The low levels of an electron and 8 charges in a centred pentagonal bipyramid

Centre 1 (charge 8) is at (0,0,0); centres 2–6 (charge −0.5) are at height z = 0, 2.5 from the z axis, at azimuths 0°, 72°, …, 288°; centre 7 (charge −0.5) is at (0,0,2.5); centre 8 (charge −0.5) is at (0,0,−2.5). They are held fixed. An electron in ℝ³, at distances r₁, …, r₈ from them, has H = −½Δ − 8/r₁ + 0.5/r₂ + … + 0.5/r₈ in atomic units. Which levels lie below −1.445, and in what order?

Bounds are rounded outwards (lower ones down, upper ones up). Gaps come from the printed bounds.

The point group D₅h makes the sites within {2–6} and {7,8} equivalent. Its 8 symmetry sectors are named here by a function that belongs to each, about the centroid, (s) being the invariant one and φ the azimuth; (x,y), (xy), (xz) and (xyz) are 2-fold. The second level of (s) is called 2(s). One s orbital on each of the 8 sites spans 3×(s), (x,y), (z) and (xy), and the 24 p orbitals span 2×(s), 4×(x,y), 3×(z), 2×(xy), 2×(xz), (xyz) and (sin 5φ).

Charge 8 alone has shells at −32, −8 and −32/9, and the others add 1.40 at its site. First-order perturbation theory within each shell is uncertified, and its states, described in brackets, needn't resemble the true ones. Matched to each sector's levels by rank, it puts 1(s) (1s) near −30.60, 1(z) (2p) near −6.603, 2(s) (2s) near −6.600, 1(x,y) (2p) near −6.599, 1(xz) (3d) near −2.183, 2(z) (3p) near −2.181, 3(s) (mostly 3s) near −2.174, 2(x,y) (3p) near −2.155, 1(xy) (3d) near −2.145 and 4(s) (mostly 3d) near −2.131.

By Birman–Schwinger, the levels below −(1.7)²/2 are as many as the eigenvalues above 1.7 of Σ ZᵢPᵢₙ/n, where Zᵢ is site i's charge and Pᵢₙ projects on its shell n of Sturmians (hydrogen orbitals with exponent 1.7) in the inner product of −½Δ + 1.445. Past shell N, 0 ≤ 1/n ≤ 1/(N+1). The count is largest with 1/(N+1) for the charge 8 and 0 for the negative ones, and smallest the other way round. The larger count is finite once 8/(N+1) < 1.7, from N = 4 on. Interval arithmetic gives these numbers of levels in each sector, and of states in all:
N | (s) | (x,y) | (z) | (xy) | (xz) | others | states | time
2 | ≥2 | ≥1 | ≥1 | ≥0 | ≥0 | ≥0 | ≥5 | 30 ms
3 | ≥2 | ≥1 | ≥1 | ≥0 | ≥0 | ≥0 | ≥5 | 30 ms
4 | 4 | 2–3 | 2–3 | 1–2 | 1–2 | 0–1 | 14–23 | 70 ms
6 | 4 | 2 | 2 | 1 | 1 | 0 | 14 | 0.1 s
So exactly 14 states, not counting spin, lie below −1.445.

Moving the exponent from 1.7 until a count changes encloses each level E.
level | N=4 (0.4 s) | N=8 (0.7 s) | N=12 (6.1 s) | functions | last gap/(−E)
1(s) | [−32.1, −26.6] | [−32.0, −28.9] | [−31.7, −29.8] | 372 | 6%
2(s) | [−7.87, −5.32] | [−6.85, −6.02] | [−6.83, −6.26] | 372 | 9%
3(s) | [−3.28, −1.62] | [−2.56, −2.03] | [−2.28, −2.10] | 372 | 9%
4(s) | [−2.86, −1.49] | [−2.35, −1.84] | [−2.25, −1.96] | 372 | 15%
1(x,y) | [−7.96, −5.40] | [−7.36, −6.28] | [−6.91, −6.48] | 567 | 7%
2(x,y) | [−2.92, −1.49] | [−2.44, −1.89] | [−2.38, −2.03] | 567 | 17%
1(z) | [−7.97, −5.40] | [−7.36, −6.28] | [−6.91, −6.48] | 319 | 7%
2(z) | [−2.95, −1.53] | [−2.46, −1.92] | [−2.40, −2.06] | 319 | 17%
1(xy) | [−3.24, −1.64] | [−2.56, −2.04] | [−2.28, −2.11] | 559 | 8%
1(xz) | [−3.25, −1.71] | [−2.58, −2.08] | [−2.31, −2.15] | 473 | 7%
Of 37 pairs of levels in different sectors, these columns order 20, 20 and 20. N = 12 proves 1(s) < (1(x,y), 1(z), 2(s), not fully ordered) < (2(z), 2(x,y), 1(xz), 3(s), 1(xy), 4(s), not fully ordered).

The counts are also what Lehmann's method needs. If (H−λ)(H+1.445) is negative on the span of m independent trial functions of a sector, the top m of its counted levels lie above λ. With Ritz's upper bounds, even-tempered s, p, d and f Gaussians of that symmetry give
1(s) in [−30.6016, −30.5999], 2(s) in [−6.6015, −6.5999], 3(s) in [−2.1843, −2.1803] and 4(s) in [−2.1392, −2.1336] (180 functions, 54 s);
1(x,y) in [−6.59927, −6.59840] and 2(x,y) in [−2.1654, −2.1611] (154 functions, 145 s);
1(z) in [−6.60377, −6.60290] and 2(z) in [−2.1897, −2.1855] (113 functions, 37 s);
1(xy) in [−2.1532, −2.1470] (137 functions, 126 s);
1(xz) in [−2.1913, −2.1845] (82 functions, 92 s).
Taking the better of each pair of bounds, 1(s) < 1(z) < 2(s) < 1(x,y) < (1(xz), 2(z), overlapping) < 3(s) < 2(x,y) < 1(xy) < 4(s).

The first excitation, to 1(z), costs between 23.9 and 24.0. Among the pairs of levels in different sectors that the first-order estimate orders, these bounds confirm 36 and reverse none.

With all lengths times 1.5, N = 12 gives 1(s) in [−32.0, −29.8], 1(z) in [−7.59, −6.83], 2(s) in [−7.23, −6.67], 1(x,y) in [−7.58, −6.83], 1(xz) in [−2.87, −2.56], 2(z) in [−2.82, −2.44], 3(s) in [−2.86, −2.55], 2(x,y) in [−2.81, −2.43], 1(xy) in [−2.86, −2.55] and 4(s) in [−2.73, −2.40]. These enclosures don't show that any pair changes order.